Closed-form bounds for a C₁₂H₁₂ non-Kekulé diradical with one hexagon in the Hubbard model

The molecule is C₁₂H₁₂, with the SMILES [CH2]C=CC([CH2])=Cc1ccccc1. Its 12 carbons, numbered in that order, have one π orbital each, and the 12 bonds are 1–2–3–4–5, 6–7–…–12, 4–6 and 7–12. The Hamiltonian is H = −t Σ hᵢⱼ + U Σ nᵢ↑nᵢ↓, where hᵢⱼ = Σσ (c†ᵢσ cⱼσ + h.c.) hops along a bond. Here t = 1 and U = 2.4, so energies are in units of t.

We bracket E₀, the lowest energy of this finite lattice model with 12 π electrons, from the bond graph and its spectrum. Working figures are rounded, while bounds come from interval arithmetic.

Bounds are rounded outwards (lower ones down, upper ones up), and working figures to the nearest. Gaps and percentages come from the printed bounds, and a percentage after “at least” is rounded down.

The graph is bipartite, with the seven atoms 1, 3, 5, 6, 8, 10 and 12 on one sublattice and five on the other, so by Lieb's theorem the ground state has spin 1. Its adjacency matrix A has two zero eigenvalues, and the others are ±x, where y = x² solves y⁵ − 12y⁴ + 52y³ − 101y² + 89y − 29 = 0. So x = 2.1913, 1.8561, 1.3240 and 1 (twice). Dropping the repulsion gives E₀ ≥ −2Σx ≥ −14.743.

At half filling the repulsion equals 1.2Σ(nᵢ − 1)². Shared equally among each atom's bonds, it leaves 12 dimers, whose lowest states are singlets at w/2 − √(w²/4 + 4), with w the mean of 2.4/degree over the two ends.

degrees | bonds | w | energy ≥
1 and 2 | 1 | 9/5 | −1.2932
1 and 3 | 1 | 8/5 | −1.3541
2 and 2 | 5 | 6/5 | −1.4881
2 and 3 | 5 | 1 | −1.5616

These add up to −17.8958, worse than dropping the repulsion. Give each atom all of its repulsion and half of each hop. Its d neighbours act as one orbital with hopping √d/2, so that star's lowest energy is 0.6 − √(0.36 + d). With two of degree 1, eight of degree 2 and two of degree 3, E₀ ≥ −2×0.5662 − 8×0.9363 − 2×1.2331 = −11.0890.

Langer and Mattis's bound splits H − 7.2 by spin, into two copies of Tσ + 0.6Σsᵢ(nᵢσ − ½), where Tσ is one spin's hopping and sᵢ = 2nᵢ,−σ − 1 = ±1 is conserved. With s the diagonal matrix of those signs, each is at least −½tr√(A² + 0.36 − 0.6(As + sA)). Changing sign on one sublattice reverses only the last term, so by concavity it can be dropped:
E₀ ≥ 7.2 − tr√(A² + 0.36) ≈ 7.2 − 2(2.2720 + 1.9507 + 1.4536 + 2×1.1662) − 2×0.6 = −10.0174, and the certified bound is E₀ ≥ −10.018.

For upper bounds, let the two spins fill the negative levels of −A with opposite staggered potentials ±Δ. At Δ = 0.6, with ω = √(x² + Δ²), each eigenvalue ±x contributes −x²/ω to the hopping energy and Δ/ω to the total staggered moment.

x | eigenvalues | ω | x²/ω | Δ/ω
2.1913 | 2 | 2.2720 | 2.1135 | 0.2641
1.8561 | 2 | 1.9507 | 1.7661 | 0.3076
1.3240 | 2 | 1.4536 | 1.2060 | 0.4128
1.0000 | 4 | 1.1662 | 0.8575 | 0.5145
0.0000 | 2 | 0.6000 | 0.0000 | 1.0000

The hopping energy is −13.6012, and the moment per atom is m = 0.50225. Each atom's double occupancy is (1 − mᵢ²)/4, and uneven moments only lower the total, so this spin-density wave's repulsion is at most 7.2(1 − m²) ≈ 5.3838, and E₀ ≤ −8.217. A self-consistent unrestricted determinant reaches −8.328, with |n↑ − n↓| = 0.76 (5), 0.69 (1), 0.60 (6), 0.57 (3), 0.44 (2), 0.37 (8, 12), 0.36 (4), 0.35 (10), 0.32 (9, 11) and 0.28 (7) on the atoms in brackets.

A product of singlets puts the six-electron ground state on the hexagon {7, 8, 9, 10, 11, 12} (at most −4.9928) and the two-electron one on 2–3 and 4–6 (1.2 − √5.44 = −1.1324 each), and leaves one electron on each of atoms 1 and 5. The other four bonds average to zero, so E₀ ≤ −7.257.

With the unrestricted determinant, −10.018 ≤ E₀ ≤ −8.328, a gap of 20% of that state's binding energy from separate atoms. A Lanczos vector over 627,264 determinants reaches −9.202, so at least 51% of that gap is on the upper side. Redoing the closed-form constructions at other U gives:

U | E₀ ≥ | ≤ spin-density wave | ≤ product of singlets | gap to the best of these
0.5 | −13.552 | −13.292 | −10.806 | 2.0%
1 | −12.475 | −11.862 | −9.724 | 5.2%
2 | −10.643 | −9.166 | −7.881 | 16%
4 | −8.010 | −5.551 | −5.325 | 44%
8 | −5.133 | −2.939 | −2.992 | 72%
16 | −2.861 | −1.492 | −1.552 | 84%